The hyperfine ground state of a colour centre with 10 nuclei

A spin 1, S₁, has H = Σ A S₁·I (model values, MHz) with 1 × ¹⁴N (I = 1, A = 60), 2 × ¹³C (I = 1/2, A = 30), 3 × ¹³C (I = 1/2, A = 24), 1 × ¹³C (I = 1/2, A = 6), 2 × ¹³C (I = 1/2, A = 4) and 1 × ¹³C (I = 1/2, A = −20). Bound the lowest energy E₀.

Bounds are rounded outwards (lower ones down, upper ones up), term by term in the sums for δ. Errors come from the printed bounds.

E₀ is at least the sum of the minima of H's parts, and for spins a ≤ b a dot product lies between −a(b+1) and ab. Nucleus by nucleus, E₀ ≥ −60×1×(1 + 1) − 2×30×(1/2)×(1 + 1) − 3×24×(1/2)×(1 + 1) − 6×(1/2)×(1 + 1) − 2×4×(1/2)×(1 + 1) − 20×1×(1/2) = −276.

Call the groups' total spins S₂ to S₇. A star of bonds has no sign problem, so by Perron–Frobenius the ground state has each at its largest size, K = 1 for S₂, 2×1/2 = 1 for S₃, 3×1/2 = 3/2 for S₄, 1/2 for S₅, 2×1/2 = 1 for S₆ and 1/2 for S₇. Lieb–Mattis gives its total spin, S = |1 + 1 + 3/2 + 1/2 + 1 − 1/2 − 1| = 7/2. The collinear state gives E₀ ≤ −1×(60×1 + 30×1 + 24×3/2 + 6×1/2 + 4×1 + 20×1/2) = −143, and group by group E₀ ≥ −60×1×(1 + 1) − 30×1×(1 + 1) − 24×1×(3/2 + 1) − 6×(1/2)×(1 + 1) − 4×1×(1 + 1) − 20×1×(1/2) = −264.

Slice the couplings into nested layers, each with one coupling to a sum of spins S(…):
  30 S₁·S₂ ≥ −30×1×(1 + 1) = −60
  6 S₁·S(2,3) ≥ −6×1×(2 + 1) = −18
  18 S₁·S(2,3,4) ≥ −18×1×(7/2 + 1) = −81
  2 S₁·S(2,3,4,5) ≥ −2×1×(4 + 1) = −10
  4 S₁·S(2…6) ≥ −4×1×(5 + 1) = −24
  −20 S₁·S₇ ≥ −20×1×(1/2) = −10
So E₀ ≥ −203.

The negative couplings give at least −10, and the positive ones can be treated better. Split S₁ into 2 spins 1/2, and minimize each alone. For spin 1/2 and A > 0 the ground state has every group up and the central spin down, mixed with single flip-flops. Its energy is −ΣAK/2 − δ, where the secular equation reads δ = Σ A²K/(2ΣAK + 2δ − A). Here 2ΣAK = 266 and A²K = 60²×1 = 3600, 30²×1 = 900, 24²×3/2 = 864, 6²×1/2 = 18, 4²×1 = 16. The right side falls with δ, so upper and lower bounds alternate, starting from half the largest A:
  δ ≤ 30 gives δ ≥ 3600/266 + 900/296 + 864/302 + 18/320 + 16/322 ≥ 13.53 + 3.04 + 2.86 + 0.05 + 0.04 = 19.52
  δ ≥ 19.52 gives δ ≤ 3600/245.04 + 900/275.04 + 864/281.04 + 18/299.04 + 16/301.04 ≤ 14.7 + 3.28 + 3.08 + 0.07 + 0.06 = 21.19
  δ ≤ 21.19 gives δ ≥ 3600/248.38 + 900/278.38 + 864/284.38 + 18/302.38 + 16/304.38 ≥ 14.493 + 3.232 + 3.038 + 0.059 + 0.052 = 20.874
  δ ≥ 20.874 gives δ ≤ 3600/247.748 + 900/277.748 + 864/283.748 + 18/301.748 + 16/303.748 ≤ 14.531 + 3.241 + 3.045 + 0.06 + 0.053 = 20.93
So E₀ ≥ −10 − 2×(266/4 + 20.93) = −184.86.

From above, couple spins of sizes a and b to c (a ⊗ b → c), step by step. In a coupled state Sᵢ acts as gᵢS(X) (projection theorem), with g = 1 at first. Joining X to Y adds the energy G times the product S(X)·S(Y), where G = Σ A gᵢgⱼ over the bonds between them:
  Align S(1,7) to 3/2: g = 1/3 for spin 1/2 and 2/3 for spin 1, inner bonds −20×0.5 = −10.
  Align S(2,3,4) to 7/2: g = 2/7 for spin 1 and 3/7 for spin 3/2.
  Align S(5,6) to 3/2: g = 1/3 for spin 1/2 and 2/3 for spin 1.
  S(1,7) with S(2,3,4), 3/2 ⊗ 7/2 → 2: product (6 − 3.75 − 15.75)/2 = −6.75, G = 60×(2/7)×(2/3) + 30×(2/7)×(2/3) + 24×(3/7)×(2/3) = 24, energy −162; g scales by (3.75 − 6.75)/6 = −1/2 and 3/2.
  S(1,2,3,4,7) with S(5,6), 2 ⊗ 3/2 → 7/2: product (15.75 − 6 − 3.75)/2 = 3, G = 6×(−1/3)×(1/3) + 4×(−1/3)×(2/3) = −14/9, energy −14/3.
So E₀ ≤ −10 − 162 − 14/3 = −530/3, with S = 7/2.

Diagonalizing 66 states certifies −182.54 ≤ E₀ ≤ −182.53 MHz. Measured from the upper end, and relative to the 39.53 that it gains below the collinear state, the errors are 236% for nuclei, 206% for groups, 52% for layers, 5.9% for δ and 15% for the coupled state. At total Sᶻ = 7/2, ⟨Sᶻ⟩ ≈ −0.672 for S₁, 0.765 for S₂, 0.898 for S₃, 1.386 for S₄, 0.495 for S₅, 0.995 for S₆ and −0.367 for S₇.